Zero-point energy of ²⁰²Hg¹²⁷I from local energies

The ²Σ⁺ state of ²⁰²Hg¹²⁷I, not rotating and with electron spin ignored, is modelled in cm⁻¹ on the whole line by

H = −0.7809 d²/dx² + V, V = 3765y² + 320y³ + 80y⁴, y = 1 − e⁻ˣ < 1.

Here x = 1.9(r − 2.832) for a bond length r in Å, and the reduced mass 77.935 u gives the kinetic coefficient K = 0.7809. V was fitted to B3LYP/def2-TZVPP energies from 2.62 to 3.20 Å (rms error 0.6 cm⁻¹ about its unrounded minimum) and made to keep a single well outside that range; the rounded numbers define H.

Enclose the lowest eigenvalue E₀, and test the spectroscopic formulas for ²⁰²Hg¹²⁷I against it. All claims are about this model, not about experiment.

Bounds, including any figure marked "at least", are rounded outwards (lower ones down, upper ones up). Slacks and percentages come from the printed numbers.

Expanding, V = 3765(x² − 0.915x³ + 0.4771x⁴ + …). Perturbation theory then gives levels Y₀₀ + ωₑ(v + ½) − ωₑxₑ(v + ½)², with ωₑ = 2√(0.7809·3765) = 108.4451659, ωₑxₑ = 0.6670309 and Dunham's constant Y₀₀ = −0.0033081.

A Morse curve D(y − η)² has levels (2v + 1)√(KD)(1 − η) − K(v + ½)². With D = 3448.3 and η = −0.00096, V minus that curve is about −0.003178 − 6.621y + 316.7y² + 320y³ + 80y⁴, which is at least −0.038 (lowest at y = 0.010). So

E₀ ≥ √(0.7809·3448.3)·1.00096 − 0.7809/4 − 0.038 ≥ 51.70.

For A = d/dx + W(y), H = K A†A + U with U = V − KW² + K(1 − y)dW/dy, so E₀ ≥ min U. A linear W repeats the Morse comparison. A term wy² in W would cancel the 320y³ at w ≈ 2.95, and keeps U bounded below for |w| < √(80/0.7809) = 10.1. Take

W = −0.4575 + 69.423y + 2.95y²,
U ≈ 54.04897 − 0.0007458y − 1.088y² + 0.1467y³ + 73.2y⁴.

U has minima 54.04490 at y = −0.087 and 54.04496 at y = 0.086, so E₀ ≥ 54.0448. That removes 99.7% of the Morse bound's slack. It is still 0.0077 under the best upper bound below, 54.0524992. In an uncertified grid solution the discarded K⟨A†A⟩ accounts for under 10⁻⁵ cm⁻¹, and the rest is the mean of U above the bound.

From above, take φ = exp(−68.96x − 69.4e⁻ˣ). Integrating by parts, 138.8⟨yⁿ⁺¹⟩ = (0.88 − n)⟨yⁿ⟩ + n⟨yⁿ⁻¹⟩, so ⟨y⟩ = 0.006340, ⟨y²⟩ = 0.0071991296, ⟨y³⟩ = 3.3264×10⁻⁵ and ⟨y⁴⟩ = 0.00015509. The kinetic energy is 0.7809·68.96/2, and

E₀ ≤ ⟨H⟩ ≈ 26.925432 + 27.104723 + 0.010645 + 0.012407, at most 54.05321.

The local energy Hφ/φ ≈ 54.043 − 6.503y + 3.904y² + 320y³ + 80y⁴ has variance σ² = 0.22480. Also V ≥ 3450(y + 0.002)² − 0.2, which puts E₁ above 154. Temple's inequality, E₀ ≥ ⟨H⟩ − σ²/(E₁ − ⟨H⟩), then lowers ⟨H⟩ by 0.22480/(154 − 54.05321) ≈ 0.002249, to E₀ ≥ 54.05095.

Now multiply φ by a polynomial F(y). Any positive ψ gives Barta's bound E₀ ≥ min Hψ/ψ, which is the factorization with W = −ψ′/ψ; a linear program chooses F for it. Temple's bound uses the F of lowest energy (Ritz's). Each slack is the distance below 54.0524992, relative to the anharmonic shift |E₀ − ωₑ/2| = 0.170.

degree ≤ | Barta | slack | Temple | slack | Ritz (upper) | time
0 | −2051.47 | 1240000% | 54.05095 | 0.91% | 54.05321 | 300 ms
2 | −638.27 | 407000% | 54.0509 | 0.94% | 54.05320 | 400 ms
4 | 30.67 | 13800% | 54.0524964 | 0.0016% | 54.0524998 | 500 ms
6 | 54.0500 | 1.5% | 54.0524991 | 5.9×10⁻⁵% | 54.0524992 | 700 ms
8 | 54.052452 | 0.028% | 54.0524991 | 5.9×10⁻⁵% | 54.0524992 | 1.3 s

Barta's certificate for degree ≤ 6 is F = 1 + 0.017669y − 0.00343y² − 0.986y³ − 0.93y⁴ − 0.526y⁵ + 1.43y⁶. Its local energy dips to 388 at y = −2.700, 54.05029 at y = −0.173, 54.05008 at y = −0.021 and 54.05009 at y = 0.122, while φ has an rms width of 0.085 in y. Sturm's theorem shows that neither F nor (H − 54.05)(Fφ)/φ has a root with y ≤ 1.

Barta's bound passes Temple's for φ alone at degree 8. For ²⁰²Hg¹²⁷I the best enclosure is 54.0524991 ≤ E₀ ≤ 54.0524992 cm⁻¹. Hence ωₑ/2 = 54.223 is too high by at least 0.17, ωₑ/2 − ωₑxₑ/4 = 54.05583 is too high by at least 0.0033 and ωₑ/2 − ωₑxₑ/4 + Y₀₀ = 54.0525171 is too high by at least 1.7×10⁻⁵.

Gaps and ratios use the printed bounds unless stated. Intermediate decimals and uncertified values are each rounded from full precision. The final lower bound is the table's at degree 6, and the worked certificates are lower rungs.